Lower bounds from smaller clusters, for charges (+2, −1, −1, −2, +2) of masses (∞, 5, 5, 5, 1) in a plane

Five point charges move in a continuous plane, with H = Σ pᵢ²/2mᵢ + Σᵢ<ⱼ qᵢqⱼ/rᵢⱼ and ħ = 1. Particles 1 to 5 have charges +2, −1, −1, −2, +2 and masses ∞, 5, 5, 5, 1. E is the bottom of the spectrum, with identical particles symmetric in space. Labels such as 12 name groups of particles. Bound E by splitting H.

Bounds are rounded outwards (lower ones down, upper ones up). Gaps, and percentages of them, come from the printed numbers.

If H is split into pieces, E is at least the sum of their ground energies. An attraction −g/r with kinetic energy νk²/2, where the momentum k is conjugate to the separation, has the ground energy −2g²/ν. An isolated pair has ν = 1/mᵢ + 1/mⱼ:
attracting pairs | g | ν | energy alone
12, 13 | 2 | 0.2 | −40
14 | 4 | 0.2 | −160
25, 35 | 2 | 1.2 | −20/3
45 | 4 | 1.2 | −80/3

Drop the repulsions (15, 23, 24, 34) and divide each particle's kinetic energy equally among its attractions. Rounded down, the pairs get ν₁₂ = ν₁₃ = ν₁₄ = 0.1; ν₂₅ = ν₃₅ = ν₄₅ = 13/30, so E ≥ −2[2 × 4/0.1 + 16/0.1 + 2 × 4/(13/30) + 16/(13/30)] ≥ −590.77. Better, particle 2 gives all to 12; 3 gives all to 13; 4 gives all to 14; 5 gives 0.25 to 25, 0.25 to 35 and 0.5 to 45. Then ν₁₂ = ν₁₃ = ν₁₄ = 0.2; ν₂₅ = ν₃₅ = 0.25; ν₄₅ = 0.5, and E ≥ −2[2 × 4/0.2 + 16/0.2 + 2 × 4/0.25 + 16/0.5] = −368.00.

Any combination Σcₙpₙ with cⱼ − cᵢ = 1 (and c₁ = 0) is conjugate to the separation of i and j. A semidefinite program picks
k₁₂ = p₂ + 0.012p₃ + 0.003p₄ + 0.142p₅, ν₁₂ = 0.1802
k₁₃ = 0.012p₂ + p₃ + 0.003p₄ + 0.142p₅, ν₁₃ = 0.1802
k₁₄ = 0.012p₂ + 0.012p₃ + p₄ + 0.187p₅, ν₁₄ = 0.196
k₂₅ = −0.225p₂ + 0.034p₃ + 0.014p₄ + 0.775p₅, ν₂₅ = 0.352
k₃₅ = 0.034p₂ − 0.225p₃ + 0.014p₄ + 0.775p₅, ν₃₅ = 0.352
k₄₅ = 0.042p₂ + 0.042p₃ − 0.073p₄ + 0.927p₅, ν₄₅ = 0.653
To three decimals, Σνk² is 0.2p₂² + 0.2p₃² + 0.2p₄² + 0.998p₅² − 0.001p₂·p₅ − 0.001p₃·p₅ + 0.001p₄·p₅, and twice the kinetic energy is 0.2p₂² + 0.2p₃² + 0.2p₄² + p₅². Unrounded, the latter minus the former is positive semidefinite. So E ≥ −2[2 × 4/0.1802 + 16/0.196 + 2 × 4/0.352 + 16/0.653] ≥ −346.52.

A triple can also keep part of a repulsion. Each takes a positive part of the kinetic form, which fixes its three ν (rounded here, with their shares of the isolated values; the rest of each is spent in triples that lack that pair). Its energy is at least inf (hφ)/φ for its Hamiltonian h and any φ > 0 (Barta). Here log φ is a polynomial of 255 terms in compactified distances, and Bernstein expansions verify the infimum. With optimized shares:
124 (and likewise 134): potential −2/r₁₂ − 1.14/r₁₄ + 2/r₂₄, with ν₁₂ = 0.17137 (86%), ν₁₄ = 0.05615 (28%), ν₂₄ = 0.19568 (49%). Its pair 12 alone would have −46.68, and the triple is above −47.361.
145: potential −1.72/r₁₄ − 4/r₄₅ + 4/r₁₅, with ν₁₄ = 0.08758 (44%), ν₄₅ = 0.47057 (39%), ν₁₅ = 0.23956 (24%). Its pair 45 alone would have −68.00, and the triple is above −68.836.
235: potential −2/r₂₅ − 2/r₃₅ + 1/r₂₃, with ν₂₅ = 0.8945 (75%), ν₃₅ = 0.8945 (75%), ν₂₃ = 0.0565 (14%). Its pair 25 alone would have −8.944, and the triple is above −16.212.
No attraction goes to 123, 125, 135, 245 or 345. So E ≥ −2 × 47.361 − 68.836 − 16.212 ≥ −179.77.

From above, 300 correlated Gaussians give E ≤ −171.36, in ball arithmetic. Relative to that energy:
pieces | E ≥ | gap | seconds
pairs, equal shares | −590.77 | 245% | –
pairs, tuned shares | −368.00 | 115% | –
pairs, mixed momenta | −346.52 | 102% | 0.03
triples | −179.77 | 4.9% | 99
Thus −179.77 ≤ E ≤ −171.36, from the row for triples. Triples close 95% of the gap that pairs leave.

The rest is uncertified. The triples' own trial energies add up to −177.43, so up to about 28% of their gap comes from bounding them, and the rest from the splitting. With the repulsions dropped, the best triples would give about −338. In the Gaussian state the repulsion is 20.2 (15), 4.30 (23) and 24.9 (24, 34), or 28% of the pairs' gap of 175.16. Each triple's mean in that state exceeds its bound. The last column is the loss, relative to |E|, of the best splitting without that triple and its copies.
triple | mean | excess, over all copies | loss without it
124 (×2) | −45.681 | 3.360 | 31%
145 | −66.130 | 2.706 | 22%
235 | −13.873 | 2.339 | 6.0%

The relaxations' optimal ⟨1/r⟩, beside the Gaussian state's:
pairs | coupling | pairs' optimum | triples' optimum | Gaussians
12, 13 | −2 | 44.4 | 13 | 6.89
14 | −4 | 81.6 | 73 | 79.3
15 | +4 | dropped | 5.6 | 5.05
23 | +1 | dropped | 6.1 | 4.30
24, 34 | +2 | dropped | 8.0 | 6.23
25, 35 | −2 | 22.7 | 9.5 | 6.66
45 | −4 | 24.5 | 8.2 | 5.20